Where the heavier nuclei go in LiHeH₂⁶⁺ as a piece of the triangular lattice

Sites 1–4 are fixed in the xy plane at (0,0), (0,2), (1,1) and (3,1), with x in units of 0.9 and y in units of 0.9√3. Arrangement I has Li on 1 and He on 2; II has Li on 1 and He on 3; III has Li on 3 and He on 1. The other sites hold protons. An electron in ℝ³ has H = −½Δ − Σ Zᵢ/rᵢ in atomic units, Zᵢ being the 4 charges and rᵢ its distances to them. How do I, II and III rank by the ground energy E, and by E + U with the nuclear repulsion U?

Bounds are rounded outwards (lower ones down, upper ones up). Differences and the percentage come from the printed bounds.

First, each one's point group, its repulsion, and the upper bound from an atomic orbital exp(−Zᵢrᵢ) on the best site:
I (Cs): U = 6/1.8 + 11/√9.72 is in [6.86158, 6.86159]. Site 1 feels the potential 1/1.8 + 3/3.12 ≈ 1.52, and gives E ≤ −6.01.
II (C₂v): U = 10/1.8 + 7/√9.72 is in [7.80080, 7.80081]. Site 1 feels the potential 2/1.8 + 2/3.12 ≈ 1.75, and gives E ≤ −6.25.
III (C₂v): U = 12/1.8 + 5/√9.72 is in [8.27041, 8.27042]. Site 3 feels the potential 4/1.8 ≈ 2.22, and gives E ≤ −6.72.

By Lieb's monotonicity theorem, E can't fall if none of the 6 distances shrinks. No matching of equal nuclei does that for any two of I, II and III.

Write E = −k²/2. Relative to −½Δ + k²/2, each k/rᵢ has the eigenvalue 1/n on the nth shell of Sturmians (hydrogen orbitals with exponent k) about its site. Raising these to 1/(N+1) past shell N can only strengthen the attraction, and dropping them only weaken it, so finite matrices enclose E (Birman–Schwinger). The table has these enclosures, and how many of the 3 pairs they order.
N | I | II | III | by E | by E+U | time
2 | [−9.39, −4.53] | [−9.40, −4.60] | [−9.40, −4.66] | 0 | 0 | 60 ms
4 | [−7.27, −4.88] | [−7.31, −5.24] | [−7.40, −5.74] | 0 | 0 | 70 ms
6 | [−6.56, −5.33] | [−6.70, −5.70] | [−6.97, −6.38] | 0 | 0 | 0.2 s
8 | [−6.29, −5.67] | [−6.49, −5.98] | [−6.85, −6.55] | 2 | 2 | 0.3 s
12 | [−6.13, −5.89] | [−6.36, −6.16] | [−6.78, −6.66] | 3 | 2 | 2.9 s

N = 12 leaves open II/III in E + U. The ground state is invariant under its point group, and the same shells give a floor ρ under the second invariant level. So an invariant Gaussian trial function with variance σ² has Temple's E ≥ ⟨H⟩ − σ²/(ρ − ⟨H⟩).
II: 202 functions (8.6 s) give E ≤ ⟨H⟩ ≤ −6.279180 and σ² ≤ 0.000615; with ρ = −4.75, E(II) ≥ −6.279180 − 0.000615/1.52918 ≥ −6.27959.
III: 202 functions (7.3 s) give E ≤ ⟨H⟩ ≤ −6.728244 and σ² ≤ 0.000587; with ρ = −4.37, E(III) ≥ −6.728244 − 0.000587/2.358244 ≥ −6.72850.

With the best bounds above, the differences in E are II − III in [0.44865, 0.44932] and I − II in [0.14, 0.27]. So III < II < I. The widest enclosure is 20% of the least difference between III and I, 0.598244. The differences in E + U are II − I in [0.66, 0.80] and III − II in [0.02028, 0.02097]. So I < II < III.